Casimir inequalities for a spin-(½, ½, 1, ½, ½, 1) Heisenberg strip with six sites and three triangles per cell

Each cell n ∈ ℤ has spins aₙ, bₙ, cₙ, dₙ, fₙ and gₙ of lengths ½, ½, 1, ½, ½ and 1 (ħ = 1), and

H = Σₙ [aₙ·bₙ + dₙ·fₙ + 2 (aₙ·cₙ + cₙ·fₙ + bₙ·cₙ + cₙ·dₙ + bₙ·dₙ + fₙ·gₙ + gₙ·aₙ₊₁)].

Bound the ground-state energy per cell, e, in exact rationals by adding angular momenta.

Bounds and percentage ranges are rounded outwards (lower ends down, upper ends up), but a fraction's decimal after ≈ is rounded to the nearest. The gap and percentages come from the printed bounds.

Averaged over n, let x = ⟨aₙ·bₙ + dₙ·fₙ⟩/2, y = ⟨aₙ·cₙ + cₙ·fₙ⟩/2, z = ⟨bₙ·cₙ + cₙ·dₙ⟩/2, u = ⟨bₙ·dₙ⟩ and v = ⟨fₙ·gₙ + gₙ·aₙ₊₁⟩/2, so that e = 2x + 4y + 4z + 2u + 4v. A block here is two groups of spins, with one coupling inside each and one between them. The pairs in a group of total length A add up to [A(A + 1) − Σs(s + 1)]/2, and groups of lengths A ≥ B have a scalar product in [−B(A + 1), AB]. A block's lowest level, averaged over its images under the lattice's symmetries, is a linear inequality on the means, and a linear program combines these.

Single bonds give x ≥ −3/4, y ≥ −1, z ≥ −1, u ≥ −3/4 and v ≥ −1, so e ≥ −3/2 − 4 − 4 − 3/2 − 4 = −15.

Blocks of three spins:
- With a₁ + c₁ of length ½ or 3/2, 3 b₁·(a₁ + c₁) + a₁·c₁ is at least −9/4 − 1 = −13/4 or −15/4 + 1/2 = −13/4, so 3x + y + 3z ≥ −13/4 (the last optimum had −25/4).
- f₁·(c₁ + g₁) ≥ −½×(2 + 1), so y + v ≥ −3/2 (was −2).
- With b₁ + d₁ of length 0 or 1, c₁·(b₁ + d₁) + 2 b₁·d₁ is at least 0 − 3/2 = −3/2 or −2 + 1/2 = −3/2, so z + u ≥ −3/4 (was −7/4).
Then e = (2/3)(3x + y + 3z) + (10/3)(y + v) + 2(z + u) + (2/3)v ≥ −13/6 − 5 − 3/2 − 2/3 = −28/3 ≈ −9.3333. An optimal point is x = −1/12, y = −1/2, z = −5/6, u = 1/12, v = −1.

Blocks of four spins:
- With b₁ + c₁ of length ½ or 3/2, (a₁ + d₁)·(b₁ + c₁) + b₁·c₁ is at least −1 − 1 = −2 or −5/2 + 1/2 = −2, so x + y + 2z + u ≥ −2 (was −13/6).
Then e = 2(x + y + 2z + u) + 2(y + v) + 2v ≥ −4 − 3 − 2 = −9. An optimal point is x = −1/4, y = −1/2, z = −1/2, u = −1/4, v = −1. Such blocks of five or six gain nothing in x, y, z, u and v alone.

All two-group blocks of up to six among seven consecutive spins (ordered a₁, b₁, c₁, d₁, f₁, g₁, a₂, …), with 21 unknowns, stay at −9.

From above, take products of blocks in which two groups at full length are coupled to their least total spin. The projection theorem gives the moments, and a bond between blocks has their product. Periods of 1 and 2 cells were searched.
- Single spins, repeated every cell: point a₁, b₁, d₁, f₁ up and c₁, g₁ down. Then x = 1/4, y = −1/2, z = −1/2, u = 1/4 and v = −1/2, so e ≤ −5.
- Pairs, repeated every cell: couple c₁ with a₁ to total spin ½, pointing up, so that ⟨a₁·c₁⟩ = −1, ⟨cᶻ₁⟩ = 2/3 and ⟨aᶻ₁⟩ = −1/6; likewise g₁ with f₁, pointing up; couple b₁ with d₁ to a singlet, so that ⟨b₁·d₁⟩ = −3/4. Then x = 0, y = (−1 − 1/9)/2 = −5/9, z = 0, u = −3/4 and v = (−1 − 1/9)/2 = −5/9, so e ≤ −107/18 ≈ −5.9444.
- Up to five spins, repeated every cell: couple b₁ + d₁ (spin 1) with c₁ to a singlet, so that, for example, ⟨b₁·c₁⟩ = −1; likewise f₁ + a₂ with g₁. Then x = 0, y = 0, z = −1, u = 1/4 and v = −1, so e ≤ −15/2 = −7.5.

Numerically, weighted clusters of 11 spins certify e ≥ −8.171 (0.2 s for the best cluster tried), and a matrix-product state of bond dimension 32 certifies e ≤ −8.146 (1 s). The gap between the rational bounds −9 and −15/2 is 1.50, about 18% of |e| ≈ 8.146. By the numerical bounds, the rational lower bound's own error is 55 to 57% of that gap.

The matrix-product state has x = 0.140, y = −0.414, z = −0.911, u = 0.237 and v = −0.900 (uncertified). Its excess over −9 is the sum of each inequality's slack times its multiplier:

inequality | slack | multiplier | product
x + y + 2z + u ≥ −2 | 0.141 | 2 | 0.282
y + v ≥ −3/2 | 0.186 | 2 | 0.372
v ≥ −1 | 0.100 | 2 | 0.200

These products, from the rounded means, add up to 0.854.

With coupling J on the y, z, u and v bonds, e = 2x + 2Jy + 2Jz + Ju + 2Jv. Other blocks then matter too:
- With a₁ + b₁ of length 0 or 1, c₁·(a₁ + b₁) + 2 a₁·b₁ is at least 0 − 3/2 = −3/2 or −2 + 1/2 = −3/2, so 2x + y + z ≥ −3/2.
- f₁·(d₁ + g₁) ≥ −½×(3/2 + 1), so x + v ≥ −5/4.
- b₁·(a₁ + d₁) ≥ −½×(1 + 1), so x + u ≥ −1.
- f₁·(c₁ + d₁ + g₁) ≥ −½×(5/2 + 1), so x + y + v ≥ −7/4.

J | optimal x, y, z, u, v | e ≥
0 to 2/7 | −3/4, 1/2, −1/2, −1/4, −1/2 | −3/2 − (5/4)J
2/7 to 1/2 | −5/12, −1/2, −1/6, −7/12, −5/6 | −5/6 − (43/12)J
1/2 to 2 | −1/4, −1/2, −1/2, −1/4, −1 | −1/2 − (17/4)J
2 to 4 | 1/4, −1/2, −1, 1/4, −1 | 1/2 − (19/4)J